Onsager's bound for 120 line charges in a round harmonic trap

120 classical line charges (or point vortices) move in a plane, each of charge q = 1. A pair at distance r has the energy −qq′ ln r, and the trap gives each particle ρ²/2, where ρ is its distance from the centre. Enclose the lowest energy E₀.

Bounds are rounded outwards (lower ones down, upper ones up). Gaps come from the printed bounds.

Onsager's idea is to smear each charge over a disc of radius a. By Newton's theorem that can only lower the repulsions, and it adds the self-energy q²(1/8 − ½ ln a). The result is a charged fluid, whose energy is convex in its density, so it can't lie below the fluid's equilibrium.

The fluid. A layer that encloses the charge y balances at ρ² = y, and adds (y/2)(1 − ln y) per unit charge, whose integral is y²(3/8 − ¼ ln y). Here y runs from 0 to 120, so ρ runs from 0 to 10.9545 and the energy is −11834.9703.

Smearing also raises a particle's trap energy by (1/4)qa². The two costs are least at a² = q, when the disc has the fluid's density, and then total q²(3/8 − ½ ln a). So a = 1, and with the unrounded a each particle costs 0.375. Subtracting 45.0000 gives E₀ ≥ −11879.971.

The best of 300 numerical descents gives −11879.971 ≤ E₀ ≤ −11879.539. Its particles lie at these ρ:
fluid | crystal | 2a | median distance to the nearest particle
0.00–10.95 | 120 at 0.004–10.22 | 2.00 | 1.81

Overlapping discs account for 13.3% of the gap (uncertified, from unrounded values): 262 pairs within 2.00, the closest at 1.69. The rest is the smeared crystal's energy above the fluid's. Relative to Σq² = 120, the gap is 0.36%. Other shapes, each at its best size, do no better:
smearing | lower bound | gap
hollow rings | −11885.77 | 5.2%
Gaussian clouds | −11882.29 | 2.3%